Energy bounds for the spin-½ XXZ chain with period-doubling bonds

An infinite chain has spins Sₙ of length ½ (ħ = 1). A bond of type A adds −0.5 (SˣₙSˣₙ₊₁ + SʸₙSʸₙ₊₁) − 0.25 SᶻₙSᶻₙ₊₁ to H, and one of type B adds SˣₙSˣₙ₊₁ + SʸₙSʸₙ₊₁ + 0.5 SᶻₙSᶻₙ₊₁. The letters are those of the infinite word that A → AB, B → AA generates. Bound the ground-state energy per site, e.

Bounds are rounded outwards (lower ones down, upper ones up). Gaps come from the printed bounds.

The word begins ABAAABABABAAABAAABAAABAB. The letter counts transform by [[1, 2], [1, 0]], with leading eigenvalue 2, so A and B have frequencies 2/3 and 1/3. Counting longer words in the substituted ones gives theirs likewise. Share each term equally among the windows of three spins that hold it. H is the sum of the windows' operators, so e is at least the mean of their lowest levels.

bonds | frequency | operator | lowest level
AA | 1/3 | −0.25 (Sˣ₁Sˣ₂ + Sʸ₁Sʸ₂) − 0.125 Sᶻ₁Sᶻ₂ − 0.25 (Sˣ₂Sˣ₃ + Sʸ₂Sʸ₃) − 0.125 Sᶻ₂Sᶻ₃ | (1 − √33)/32 ≈ −0.1483
AB | 1/3 | −0.25 (Sˣ₁Sˣ₂ + Sʸ₁Sʸ₂) − 0.125 Sᶻ₁Sᶻ₂ + 0.5 (Sˣ₂Sˣ₃ + Sʸ₂Sʸ₃) + 0.25 Sᶻ₂Sᶻ₃ | −0.3312
BA | 1/3 | 0.5 (Sˣ₁Sˣ₂ + Sʸ₁Sʸ₂) + 0.25 Sᶻ₁Sᶻ₂ − 0.25 (Sˣ₂Sˣ₃ + Sʸ₂Sʸ₃) − 0.125 Sᶻ₂Sᶻ₃ | −0.3312

So e ≥ −0.2703.

On four spins equal shares give −0.2732. Shares may depend on the word, if they still add up along the chain. These optimized and rounded ones do better:

bonds | frequency | operator | lowest level
AAA | 1/6 | −0.05 (Sˣ₁Sˣ₂ + Sʸ₁Sʸ₂) − 0.05 Sᶻ₁Sᶻ₂ − 0.4 (Sˣ₂Sˣ₃ + Sʸ₂Sʸ₃) − 0.15 Sᶻ₂Sᶻ₃ − 0.05 (Sˣ₃Sˣ₄ + Sʸ₃Sʸ₄) − 0.05 Sᶻ₃Sᶻ₄ | −0.1711
AAB | 1/6 | −0.05 (Sˣ₁Sˣ₂ + Sʸ₁Sʸ₂) − 0.05 Sᶻ₁Sᶻ₂ − 0.45 (Sˣ₂Sˣ₃ + Sʸ₂Sʸ₃) − 0.2 Sᶻ₂Sᶻ₃ + 0.5 (Sˣ₃Sˣ₄ + Sʸ₃Sʸ₄) + 0.25 Sᶻ₃Sᶻ₄ | −0.3780
ABA | 1/3 | 0 | 0
BAA | 1/6 | 0.5 (Sˣ₁Sˣ₂ + Sʸ₁Sʸ₂) + 0.25 Sᶻ₁Sᶻ₂ − 0.45 (Sˣ₂Sˣ₃ + Sʸ₂Sʸ₃) − 0.2 Sᶻ₂Sᶻ₃ − 0.05 (Sˣ₃Sˣ₄ + Sʸ₃Sʸ₄) − 0.05 Sᶻ₃Sᶻ₄ | −0.3780
BAB | 1/6 | 0.5 (Sˣ₁Sˣ₂ + Sʸ₁Sʸ₂) + 0.25 Sᶻ₁Sᶻ₂ − 0.5 (Sˣ₂Sˣ₃ + Sʸ₂Sʸ₃) − 0.25 Sᶻ₂Sᶻ₃ + 0.5 (Sˣ₃Sˣ₄ + Sʸ₃Sʸ₄) + 0.25 Sᶻ₃Sᶻ₄ | −0.6624

So e ≥ −0.2650.

From above, cut the chain into blocks in symmetrized ground states, so that cut bonds average to zero. For example, open blocks have ground energies −0.188 for A, −0.625 for B, −0.455 for AAA, −0.845 for AAB, −0.750 for ABA and −1.271 for BAB. Optimized cuts give e ≤ −0.239 for blocks of up to 2 spins, −0.24669 for 4, −0.24929 for 6, −0.2510 for 8, −0.2514 for 10, −0.2519 for 12 and −0.2524 for 14. With up to six, the main blocks are BAAAB (36% of the spins), AABAB (17%) and BABAA (17%). After 10 substitutions A and B become blocks of 1024 and 1024 spins that tile the chain with the frequencies of A and B. On them, matrix-product states of bond dimension 16 have energies of at most −260.36 and −260.36, so the mean energy over the mean length gives e ≤ −0.2542.

In the optimized lower bounds below, each window may pass to the next any operator on their common spins, which can beat the shares printed above. A gap is the distance to −0.2542, as a fraction of |e| ≈ 0.2542.

spins | words | equal shares | gap | optimized | gap | time
3 | 3 | −0.2703 | 6.3% | −0.2703 | 6.3% | 0.07 s
4 | 5 | −0.2732 | 7.5% | −0.265 | 4.2% | 0.2 s
5 | 6 | −0.2631 | 3.5% | −0.25701 | 1.1% | 0.3 s
6 | 8 | −0.2638 | 3.8% | −0.2567 | 0.98% | 1 s
7 | 10 | −0.2604 | 2.4% | −0.2554 | 0.47% | 12 s

Hence −0.2554 ≤ e ≤ −0.2542. The lower bound comes from the optimized windows of seven spins in this table, by a separate certificate that is not printed.